A three-state model of the spin population of N in SiN, bounded by hand

SiN has a bond of 1.57 Å, with z pointing from Si to N. Take the Coulomb Hamiltonian Ĥ of 9 electrons (12 more are frozen) in 8 orbitals: 5σ² 6σ² 2π⁴ 7σ¹ of Hartree–Fock (ROHF) in cc-pVTZ, and the 3 virtual combinations closest to the STO-3G space. A is the spin population of N, n↑ − n↓ on that atom for the largest S_z. Atomic orbitals are the valence STO-3G functions, projected on the active orbitals and Löwdin-orthogonalized.

Keep only the ROHF determinant Φ and the normalized parts 2π² → 3π² of ĤΦ and 2π → 3π of AΦ. In that order, rounding defines a finite model. With rows separated by semicolons, the energy above Φ's, in 0.01 Eh, is
H = [0, 20, −2; 20, 105, 1; −2, 1, 24],
and A = 0.8693 + 0.01B, with
B = [0, 0, 50; 0, 0, −26; 50, −26, −49].
Enclose ⟨B⟩ in the lowest eigenvector ψ of H, whose eigenvalue is E₀. Bounds are rounded outwards.

The bounds on s² and 2sΔ, and the second proof's energy U, are rounded up before they are used. Widths and the percentage come from the printed numbers.

Without its first row and column, H has Gershgorin discs that start at 105 − 1 = 104 and 24 − 1 = 23. By interlacing, its second eigenvalue is at least β = 23. The discs of B give −125 ≤ B ≤ 50. A trial vector with mean energy U and variance σ² is within an angle of ψ whose sine s obeys s² ≤ σ²/(σ² + (β − U)²). If B has mean b and variance Δ² in it, splitting ψ along and across it gives b − 2sΔ − s²(b + 125) ≤ ⟨B⟩ ≤ b + 2sΔ + s²(50 − b).

Φ itself has U = b = 0, σ² = 20² + 2² = 404 and Δ² = 50² = 2500. So s² ≤ 404/(404 + 23²) ≈ 0.434, 2sΔ ≤ 65.9, and ⟨B⟩ lies in [−121, 88].

First-order perturbation theory gives (1, −20/105, 2/24), and 20 times that rounds to v = (20, −4, 2). Then v·v = 420, Hv = (−84, −18, 4) and Bv = (100, −52, 1006), so U = −1600/420 ≈ −3.80952, σ² = 7396/420 − U² ≈ 3.0971, b = 4220/420 ≈ 10.048 and Δ² = 1024740/420 − b² ≈ 2339. So s² ≤ 3.0971/(3.0971 + 26.81²) ≈ 0.00430, 2sΔ ≤ 6.35, and ⟨B⟩ lies in [3, 17].

Correcting each entry but the first by its residual over H_ii − U gives (20, −4 + 33.2/108.8, 2 − 11.6/27.8), and 5 times that rounds to v = (100, −18, 8). Then v·v = 10388, Hv = (−376, 118, −26) and Bv = (400, −208, 5076), so U = −39932/10388 ≈ −3.844051, σ² = 155976/10388 − U² ≈ 0.23829, b = 84352/10388 ≈ 8.120 and Δ² = 25969040/10388 − b² ≈ 2434. So s² ≤ 0.23829/(0.23829 + 26.844²) ≈ 0.000331, 2sΔ ≤ 1.80, and ⟨B⟩ lies in [6.2, 10.0].

Correcting each entry but the first by its residual over H_ii − U gives (100, −18 − 48.8/108.8, 8 − 4.8/27.8), and 5 times that rounds to v = (500, −92, 39). Then v·v = 259985, Hv = (−1918, 379, −156) and Bv = (1950, −1014, 25481), so U = −999952/259985 ≈ −3.84619113, σ² = 3846701/259985 − U² ≈ 0.0026713, b = 2062047/259985 ≈ 7.931 and Δ² = 654112057/259985 − b² ≈ 2453. So s² ≤ 0.0026713/(0.0026713 + 26.846²) ≈ 3.71×10⁻⁶, 2sΔ ≤ 0.191, and ⟨B⟩ lies in [7.73, 8.13].

A second proof needs no gap. If H + λB − L is positive, its mean in ψ gives λ⟨B⟩ ≥ L − E₀ ≥ L − U, with U = −3.84619 from the last v. Each L is just under the lowest eigenvalue of H + λB, found numerically, at the best of 12 round λ of each sign. For λ = 0.001 and L = −3.83834 that matrix is [3.83834, 20, −1.95; 20, 108.83834, 0.974; −1.95, 0.974, 27.78934]. Eliminating from the last row up, exactly but shown rounded, leaves [3.701507, 20.068346; 20.068346, 108.804202], and finally 3.701507 − 20.068346²/108.804202 ≈ 9×10⁻⁶. All pivots are positive, so ⟨B⟩ ≥ (−3.83834 + 3.84619)/0.001 = 7.85.

For λ = −0.001 and L = −3.85429 that matrix is [3.85429, 20, −2.05; 20, 108.85429, 1.026; −2.05, 1.026, 27.90329]. Eliminating from the last row up, exactly but shown rounded, leaves [3.703681, 20.075378; 20.075378, 108.816564], and finally 3.703681 − 20.075378²/108.816564 ≈ 9×10⁻⁶. All pivots are positive, so ⟨B⟩ ≤ (−3.85429 + 3.84619)/(−0.001) = 8.1.

The second proof's interval is 1.6 times narrower than the first proof's best. Together they put ⟨B⟩ in [7.85, 8.1], and this model's ⟨A⟩ in [0.9478, 0.9503]. Diagonalization (uncertified) gives E₀ = −3.84622, a second eigenvalue of 24.2 against β = 23, and ⟨B⟩ = 7.975, of whose size the width is 3.1%. With all ²A₁ states of these orbitals, ⟨A⟩ would be 0.799; the bounds cover neither the truncation nor the rounding.